Electrons at fillings 1/5, 2/5 and 2/3 of bilayer graphene's N = 2 Landau level, with Rytova–Keldysh screening

Spin-polarized electrons on the infinite plane are confined to bilayer graphene's N = 2 Landau level, with ν particles per flux quantum. Lengths are in magnetic lengths ℓ, and energies in e²/ℓ. The sheet is polarizable, with screening length 1. The pair potential is v(r) = ∫₀^∞ exp(−z) dz/√(r² + z²), with transform v̂(k) = 2π/(k(1 + k)). The level's form factor is F = 1 − (1/2)x + (1/16)x², with x = k². We bound ε, the least interaction energy per particle less the uniform mean field, in this projected model.

Bounds are rounded outwards: lower ones and their terms down, and upper ones (the trial states' energies) up. Gaps and percentages come from the printed numbers.

The guiding centres Rⱼ have a structure factor s = ⟨|Σⱼ exp(ik·Rⱼ)|²⟩/N ≥ 0, averaged over angles and without the mean density's peak. Write x = k² and [f] = ∫s f exp(−x/2) dx. A particle has on average aₘ = 2ν − 2(−1)ᵐ + [Lₘ] ≥ 0 partners of relative angular momentum m, with Laguerre's Lₘ(x). The statistics make aₘ = 0 for even m. Pairs of holes can't be negative in number either, so aₘ ≥ 8 − 4/ν for odd m. With U = (1 − (1/2)x + (1/16)x²)² v̂/(4π), ε = ε₀ + [U]/2, where ε₀ = −½∫U exp(−x/2) dx = −0.25944, rounded down. Since s ≥ 0, any W ≤ U has [W] ≤ [U]. A certificate is a W whose moment the constraints bound from below. Interval arithmetic proves each inequality for all x > 0.

Those are the pair constraints. For three-fermion operators O, ⟨O†O + OO†⟩ ≥ 0 gives matrix conditions on the same unknowns. T2 is for a pair with odd m and a hole with angular momentum j about it, up to some m + j. Its diagonal is aₘ/4 + [ψ] ≥ 1, where ψ = 2(i!/(i + l)!) xˡ Lᵢ⁽ˡ⁾(x)² exp(−x/2), i = min(m, j) and l = |m − j|. T1 is for three particles, up to some total angular momentum, and starts with 3a₁ + a₃ ≥ 16 − 16/(3ν).

ν = 1/5.
W = 0.0964L₀ + 0.0575L₁ + 0.0327L₂ + 0.0132L₃ + 0.0079L₄ + 0.0022L₅ = 0.2099 − 0.2051x + 0.1417x²/2 − 0.0668x³/6 + 0.0189x⁴/24 − 0.0022x⁵/120 ≤ U

x | 0.5 | 1 | 1.5 | 2 | 4 | 5.7 | 10 | 13.8
U | 0.2428 | 0.0791 | 0.0280 | 0.0092 | 0 | 0.0020 | 0.1923 | 1.029
W | 0.1237 | 0.0653 | 0.0279 | 0.0060 | −0.0066 | 0.0019 | 0.1522 | 0.9979

So [W] = 0.1282 − 0.4198ν + 0.0575a₁ + 0.0132a₃ + 0.0022a₅, and ε ≥ −0.25944 + 0.02212 = −0.23732.

ν = 2/5.
W = 0.0225L₀ + 0.0112L₁ + 0.007L₂ + 0.0023L₄ + 0.0003L₅ = 0.0433 − 0.0359x + 0.0238x²/2 − 0.0122x³/6 + 0.0038x⁴/24 − 0.0003x⁵/120 ≤ U

x | 0.5 | 1 | 2 | 2.7 | 4 | 6.7 | 10 | 15
U | 0.2428 | 0.0791 | 0.0092 | 0.0013 | 0 | 0.0112 | 0.1923 | 1.515
W | 0.0281 | 0.0174 | 0.0053 | 0.0012 | −0.0021 | 0.0107 | 0.1743 | 1.437

So [W] = 0.0406 − 0.0866ν + 0.0112a₁ + 0.0003a₅, and ε ≥ −0.25944 + 0.00298 = −0.25646.

ν = 2/3.
W = 0.03025L₀ + 0.0153L₁ + 0.00834L₂ + 0.00216L₄ + 0.00025L₅ = 0.0563 − 0.04187x + 0.0238x²/2 − 0.01114x³/6 + 0.00341x⁴/24 − 0.00025x⁵/120 ≤ U

x | 0.5 | 1 | 2.4 | 4 | 7.8 | 10 | 15 | 22.8
U | 0.2428 | 0.0791 | 0.0032 | 0 | 0.0384 | 0.1923 | 1.515 | 8.848
W | 0.0381 | 0.0246 | 0.0032 | −0.0054 | 0.0384 | 0.1834 | 1.450 | 8.841

So [W] ≥ 0.00643 + 0.0153(a₁ − 2) + 0.00025(a₅ − 2), and ε ≥ −0.25944 + 0.00321 = −0.25623.

Upper bounds come from Hartree–Fock states. Uniform occupation gives νε₀, and each density wave adds its direct energy less its exchange.

State | ν = 1/5 | ν = 2/5 | ν = 2/3
uniform occupation | −0.0518 | −0.1037 | −0.1729
stripes | −0.1922 (period 5.5) | −0.2206 (period 4.7) | −0.2367 (period 4.9)
triangular Wigner crystal | −0.2210 | −0.2323 | −0.2451 (of holes)
triangular crystal of 2-particle bubbles | −0.1770 | −0.2267 | −0.2388 (of holes)
triangular crystal of 3-particle bubbles | −0.1238 | −0.2122 | −0.2268 (of holes)
triangular crystal of 4-particle bubbles | – | −0.1932 | −0.2137 (of holes)

Optimized lower bounds follow, first from the pair constraints up to a given m, and last with one group of them left out.

Constraints | ν = 1/5 | ν = 2/5 | ν = 2/3 | Time
s ≥ 0 alone | −0.2595 | −0.2595 | −0.2595 | –
m ≤ 1 | −0.2575 | −0.2594 | −0.2593 | 0.03 s
m ≤ 3 | −0.2452 | −0.2579 | −0.2573 | 0.07 s
m ≤ 5 | −0.2372 | −0.2564 | −0.2563 | 0.06 s
m ≤ 7 | −0.2359 | −0.2561 | −0.2560 | 0.06 s
m ≤ 11 | −0.2359 | −0.2560 | −0.2559 | 0.09 s
m ≤ 15 | −0.2357 | −0.2560 | −0.2558 | 0.1 s
m ≤ 19 | −0.2355 | −0.2560 | −0.2558 | 0.2 s
pairs and T1 to 15 | −0.2355 | −0.2558 | −0.2558 | 0.3 s
pairs and T2 to 4 | −0.2355 | −0.2560 | −0.2558 | 0.3 s
pairs and T2 to 10 | −0.2351 | −0.2526 | −0.2551 | 0.7 s
pairs and T1 to 15 and T2 to 16 | −0.2339 | −0.2512 | −0.2540 | 1.5 s
m ≤ 19 without the statistics' zeros | −0.2357 | −0.2562 | −0.2561 | –
m ≤ 19 without aₘ ≥ 0 | −0.2588 | −0.2590 | −0.2558 | –
m ≤ 19 without hole pairs | – | – | −0.2592 | –

With gaps relative to the best trial state's gain over uniform occupation:
At ν = 1/5, −0.2339 ≤ ε ≤ −0.2210 (7.6%); T1 and T2 close 11% of the gap that pairs leave.
At ν = 2/5, −0.2512 ≤ ε ≤ −0.2323 (15%); T1 and T2 close 20% of the gap that pairs leave.
At ν = 2/3, −0.2540 ≤ ε ≤ −0.2451 (12%); T1 and T2 close 17% of the gap that pairs leave.

The first amplitudes at the relaxations' optima are uncertified, and 0 means under 0.0005.

m | 1 | 3 | 5 | 7
pseudopotential Vₘ | 0.377 | 0.273 | 0.220 | 0.186
ν = 1/5: aₘ with pair constraints | 0 | 0 | 0 | 0.83
with T1 and T2 | 0 | 0 | 0.34 | 1.15
in the best trial state | 0.01 | 0.17 | 0.71 | 1.38
ν = 2/5: aₘ with pair constraints | 0 | 2.80 | 0.99 | 4.20
with T1 and T2 | 0.10 | 2.85 | 1.73 | 0.86
in the best trial state | 0.59 | 2.01 | 2.12 | 1.28
ν = 2/3: aₘ with pair constraints | 2.00 | 2.32 | 3.94 | 3.05
with T1 and T2 | 2.00 | 2.82 | 2.95 | 2.42
in the best trial state | 2.14 | 2.70 | 3.04 | 2.76